Building the Kantorovich potential of five atoms on 10 sites of a honeycomb lattice

A finite lattice model has five atoms, at most one per site. Along two unit vectors at 60°, the sites are A (4,0), B (2,1), C (3,1), D (1,2), E (3,2), F (4,2), G (1,3), H (2,3), J (0,4), K (2,4):

      A
   B C
  D   E F
   G H
  J   K

The soft-core pair energy 100/(1 + r⁶/8) is rounded to w = 89, 23, 11, 2, 1, 0, 0 at squared distances r² = 1, 3, 4, 7, 9, 12, 16. The mean occupations are ρ = A 0.3, B 0.6, C 0.4, D 0.7, E 0.8, F 0.5, G 0.4, H 0.6, J 0.4, K 0.3. A plan is a mixture of configurations (lists of occupied sites) with these means, and V is the least mean repulsion of any plan. No quantum state with these occupations has less.

The pair energies are
   B  C  D  E  F  G  H  J  K
A 23 89  2 23 11  1  2  0  0
B    89 89 23  2 23 11  2  1
C       23 89 23 11 23  1  2
D          11  1 89 23 23  2
E             89 23 89  2 23
F                 2 23  0 11
G                   89 89 23
H                      23 89
J                         11

Given any potential u on the sites, call a configuration's repulsion minus its sum of u its net energy. If c is the lowest of the 252 net energies, averaging gives V ≥ c + Σ u_i ρ_i. Start from the Hartree potential Σ_{j≠i} w_ij ρ_j, rounded: u = A 76, B 141, C 198, D 132, E 179, F 104, G 196, H 187, J 72, K 94. The lowest is BCFGK, with c = 187 − 141 − 198 − 104 − 196 − 94 = −546, so V ≥ −546 + 721.8 = 175.8.

If every lowest configuration has at most k atoms in a set S, but ρ(S) > k, raising u on S by δ gains δ(ρ(S) − k), until a fuller configuration ties. Each step scans many sets for an S with a large gain. It lists the configurations that are lowest, then one that ties with them soonest and its present net energy.
1. S = BDEF has ρ = 2.6 but gets 2 from BCFGK. BEFGK has 3 there, at 220 − 141 − 179 − 104 − 196 − 94 = −494, so δ = 52. Now u = (76, 193, 198, 184, 231, 156, 196, 187, 72, 94), c = −650, V ≥ 207.
2. S = EH has ρ = 1.4 but gets at most 1 from BCFGK, BEFGK. BDEFH has 2 there, at 361 − 193 − 184 − 231 − 156 − 187 = −590, so δ = 60. Now u = (76, 193, 198, 184, 291, 156, 196, 247, 72, 94), c = −710, V ≥ 231.
3. S = ACDG has ρ = 1.8 but gets 1 from BDEFH, BEFGK. ABEGH has 2 there, at 307 − 76 − 193 − 291 − 196 − 247 = −696, so δ = 14. Now u = (90, 193, 212, 198, 291, 156, 210, 247, 72, 94), c = −724, V ≥ 242.2.
4. S = DEGJ has ρ = 2.3 but gets 2 from ABEGH, BDEFH, BEFGK. CDEHJ has 3 there, at 307 − 212 − 198 − 291 − 247 − 72 = −713, so δ = 11. Now u = (90, 193, 212, 209, 302, 156, 221, 247, 83, 94), c = −746, V ≥ 245.5.
5. S = BDGJ has ρ = 2.1 but gets 2 from ABEGH, BDEFH, BEFGK, CDEHJ. BDEHJ has 3 there, at 296 − 193 − 209 − 302 − 247 − 83 = −738, so δ = 8. Now u = (90, 201, 212, 217, 302, 156, 229, 247, 91, 94), c = −762, V ≥ 246.3.
6. S = ACDFG has ρ = 2.3 but gets at most 2 from ABEGH, BDEFH, BDEHJ, BEFGK, CDEHJ. CDFHJ has 3 there, at 163 − 212 − 217 − 156 − 247 − 91 = −760, so δ = 2. Now u = (92, 201, 214, 219, 302, 158, 231, 247, 91, 94), c = −766, V ≥ 246.9.
7. S = ADK has ρ = 1.3 but gets 1 from ABEGH, BDEFH, BEFGK, CDEHJ, CDFHJ. ABDEH has 2 there, at 296 − 92 − 201 − 219 − 302 − 247 = −765, so δ = 1. Now u = (93, 201, 214, 220, 302, 158, 231, 247, 91, 95), c = −767, V ≥ 247.2.
8. S = BDGJ has ρ = 2.1 but gets 2 from ABDEH, ABEGH, BDEFH, BEFGK, CDEHJ, CDFHJ. BDEHJ has 3 there, at 296 − 201 − 220 − 302 − 247 − 91 = −765, so δ = 2. Now u = (93, 203, 214, 222, 302, 158, 233, 247, 93, 95), c = −771, V ≥ 247.4.
9. S = ADEFGJ has ρ = 3.1 but gets 3 from ABDEH, ABEGH, BDEFH, BDEHJ, BEFGK, CDEHJ, CDFHJ. ABEFG has 4 there, at 220 − 93 − 203 − 302 − 158 − 233 = −769, so δ = 2. Now u = (95, 203, 214, 224, 304, 160, 235, 247, 95, 95), c = −777, V ≥ 247.6.
10. S = DG has ρ = 1.1 but gets 1 from ABDEH, ABEFG, ABEGH, BDEFH, BDEHJ, BEFGK, CDEHJ, CDFHJ. CDEFG has 2 there, at 361 − 214 − 224 − 304 − 160 − 235 = −776, so δ = 1. Now u = (95, 203, 214, 225, 304, 160, 236, 247, 95, 95), c = −778, V ≥ 247.7.

The lowest configurations can now be mixed into ρ, and such a plan attains the bound:
probability | configuration | repulsion | sum of u
0.2 | ABDEH | 23 + 2 + 23 + 2 + 89 + 23 + 11 + 11 + 23 + 89 = 296 | 1074
0.2 | BEFGK | 23 + 2 + 23 + 1 + 89 + 23 + 23 + 2 + 11 + 23 = 220 | 998
0.2 | CDFHJ | 23 + 23 + 23 + 1 + 1 + 23 + 23 + 23 + 0 + 23 = 163 | 941
0.1 | ABEFG | 23 + 23 + 11 + 1 + 23 + 2 + 23 + 89 + 23 + 2 = 220 | 998
0.1 | BDEHJ | 89 + 23 + 11 + 2 + 11 + 23 + 23 + 89 + 2 + 23 = 296 | 1074
0.1 | CDEGK | 23 + 89 + 11 + 2 + 11 + 89 + 2 + 23 + 23 + 23 = 296 | 1074
0.1 | CDEHJ | 23 + 89 + 23 + 1 + 11 + 23 + 23 + 89 + 2 + 23 = 307 | 1085
Hence V = 0.2·296 + 0.2·220 + 0.2·163 + 0.1·220 + 0.1·296 + 0.1·296 + 0.1·307 = 247.7, which is 112.87 below the mean field, Σ_{i<j} w_ij ρ_i ρ_j = 360.57. Relative to that 112.87, the gap was 64% initially, 15% after step 2, 1.2% after step 5, 0.27% after step 8 and 0.089% after step 9.

Since c doesn't depend on ρ, the same u is a tangent bound for every other density:
charge moved | tangent bound | exact | an optimal plan
0.1 from C to B | 247.7 − 0.1·11 = 246.6 | 246.6 | 0.2 ABDEH + 0.2 BDEHJ + 0.2 BEFGK + 0.2 CDFHJ + 0.1 ABEFG + 0.1 CDEGK
0.2 from E to H | 247.7 − 0.2·57 = 236.3 | 243.1 | 0.2 BDEHJ + 0.2 CDFHJ + 0.1 ABDEH + 0.1 ABEGH + 0.1 ABEGK + 0.1 BEFGK + 0.1 CDFGH + 0.1 CDFHK
0.3 from C to H | 247.7 + 0.3·33 = 257.6 | 277.8 | 0.2 ADEHJ + 0.2 BDEHJ + 0.2 BEFGH + 0.1 ABFGH + 0.1 BDEHK + 0.1 CDFHK + 0.1 DEFGK
0.4 from E to B | 247.7 − 0.4·101 = 207.3 | 243.1 | 0.2 ABEGK + 0.2 BCDFH + 0.2 BDFHJ + 0.1 ABDEG + 0.1 BCDHJ + 0.1 BCFGK + 0.1 BDEHJ